Counting the levels of a potential that changes its power

In the continuum in three dimensions, H = −∇² + V(r) (ħ = 1, mass ½), with V(r) = 30r³/(1 + r). For E = 70, 50 and 30, limit the number N(ℓ) of levels below E with angular momentum ℓ, and the total Σ(2ℓ + 1)N(ℓ).

Limits and their constants are rounded outwards to the digits shown (lower ones down, upper ones up), before being turned into whole counts. The tables' limits and the percentages come from the printed numbers.

In t = ln r, N(ℓ) counts the levels of −d²/dt² − q below −λ², where λ = ℓ + ½ and q = r²(E − V). At E = 70, q = 70r² − 30r⁵/(1 + r), which peaks at r ≈ 1.4 and vanishes at 1.89. As q ≤ 70.34 ≤ 8.5², only ℓ ≤ 7 can count (Hardy). Each nodal interval needs its own share of ∫q₊^p dt, where q₊ = max(q, 0) (Bargmann for p = 1, otherwise Glaser–Martin–Grosse–Thirring):
∫q₊ dt ≈ 68.118, times 1/2, gives N ≤ 34.06/λ
∫q₊² dt ≈ 3182.41, times 3/16, gives N ≤ 596.8/λ³
∫q₊⁴ dt ≈ 1.0776×10⁷, times 945/8192, gives N ≤ 1244000/λ⁷
∫√q₊ dt ≈ 12.837, times 2/π, gives N ≤ 8.18, as V is monotonic (Calogero–Cohn)
Solvable wells in t, with y ∝ r^b, give both limits. Morse's c + A(2y − y²) has ⌈(√A − √(λ² − c))/|b| − ½⌉ levels. A negative count means none. Interval arithmetic proves:
(a) Aimed at ℓ = 5, y = (r/1.3)² allows q ≥ −18.38 + 87(2y − y²), so N ≥ ⌈4.163 − √(λ² + 18.38)/2⌉.
(b) Aimed at ℓ = 0, y = (r/1.4)^(5/2) allows q ≥ 68(2y − y²), so N ≥ ⌈2.798 − 2λ/5⌉.
(c) Aimed at ℓ = 0, y = (r/1.4)² allows q ≤ 73(2y − y²), so N ≤ ⌈3.773 − λ/2⌉.
The table has the three integral limits that depend on λ, which are to be rounded down, and the lettered ones, which are to be rounded up. Then come the range that all the limits prove, Calogero and Cohn's included, and the true N from a validated node count.
ℓ | p=1 | p=2 | p=4 | (a) | (b) | (c) | proved | N
0 | 68.2 | 4780 | 160000000 | 2.004 | 2.59 | 3.53 | 3–4 | 4
1 | 22.8 | 177 | 72900 | 1.89 | 2.19 | 3.03 | 3–4 | 3
2 | 13.7 | 38.2 | 2040 | 1.68 | 1.79 | 2.53 | 2–3 | 3
3 | 9.74 | 13.92 | 194 | 1.39 | 1.39 | 2.03 | 2–3 | 2
4 | 7.57 | 6.55 | 33.3 | 1.05 | 0.99 | 1.53 | 2 | 2
5 | 6.20 | 3.59 | 8.18 | 0.67 | 0.59 | 1.03 | 1–2 | 1
6 | 5.24 | 2.18 | 2.54 | 0.26 | 0.19 | 0.53 | 1 | 1
7 | 4.55 | 1.42 | 0.94 | −0.16 | −0.21 | 0.03 | 0 | 0
The total, 84, is bracketed by 3 + 9 + 10 + 14 + 18 + 11 + 13 = 78 and 4 + 12 + 15 + 21 + 18 + 22 + 13 = 105. For ℓ ≤ 7, Bargmann alone allows 516, and all the integrals 241. Numerically, as λ rises from ½, N drops at λ ≈ 1.18, 3.22, 5.28 and 7.35. These have Σλ ≈ 17.03 and Σλ³ ≈ 579.3, which are 50% and 97% of their Lieb–Thirring limits, 34.06 and 596.8.

At E = 50, q = 50r² − 30r⁵/(1 + r), which peaks at r ≈ 1.2 and vanishes at 1.64. As q ≤ 38.14 ≤ 6.5², only ℓ ≤ 5 can count. The integrals are about 36.828, 932.52, 928240 and 9.4313, so N ≤ 18.42/λ, 174.9/λ³, 107100/λ⁷ and 6.01.
(a) Aimed at ℓ = 0, y = (r/1.2)^(5/2) allows q ≥ 37(2y − y²), so N ≥ ⌈1.933 − 2λ/5⌉.
(b) Aimed at ℓ = 0, y = (r/1.2)² allows q ≤ 39(2y − y²), so N ≤ ⌈2.623 − λ/2⌉.
ℓ | p=1 | p=2 | p=4 | (a) | (b) | proved | N
0 | 36.9 | 1400 | 13800000 | 1.73 | 2.38 | 2–3 | 3
1 | 12.3 | 51.9 | 6270 | 1.33 | 1.88 | 2 | 2
2 | 7.37 | 11.2 | 176 | 0.93 | 1.38 | 1–2 | 2
3 | 5.27 | 4.08 | 16.7 | 0.53 | 0.88 | 1 | 1
4 | 4.10 | 1.92 | 2.87 | 0.13 | 0.38 | 1 | 1
5 | 3.35 | 1.06 | 0.71 | −0.27 | −0.12 | 0 | 0
The total, 35, is bracketed by 2 + 6 + 5 + 7 + 9 = 29 and 3 + 6 + 10 + 7 + 9 = 35.

At E = 30, q = 30r² − 30r⁵/(1 + r), which peaks at r ≈ 0.95 and vanishes at 1.32. As q ≤ 15.18 ≤ 4.5², only ℓ ≤ 3 can count. The integrals are about 14.584, 146.79, 23110 and 5.9279, so N ≤ 7.292/λ, 27.53/λ³, 2666/λ⁷ and 3.78.
(a) Aimed at ℓ = 0, y = (r/0.95)^(5/2) allows q ≥ 15(2y − y²), so N ≥ ⌈1.049 − 2λ/5⌉.
(b) Aimed at ℓ = 0, y = (r/0.95)² allows q ≤ 16(2y − y²), so N ≤ ⌈1.500 − λ/2⌉.
ℓ | p=1 | p=2 | p=4 | (a) | (b) | proved | N
0 | 14.6 | 221 | 342000 | 0.84 | 1.25 | 1–2 | 2
1 | 4.87 | 8.16 | 157 | 0.44 | 0.75 | 1 | 1
2 | 2.92 | 1.77 | 4.37 | 0.04 | 0.25 | 1 | 1
3 | 2.09 | 0.65 | 0.42 | −0.36 | −0.25 | 0 | 0
The total, 10, is bracketed by 1 + 3 + 5 = 9 and 2 + 3 + 5 = 10.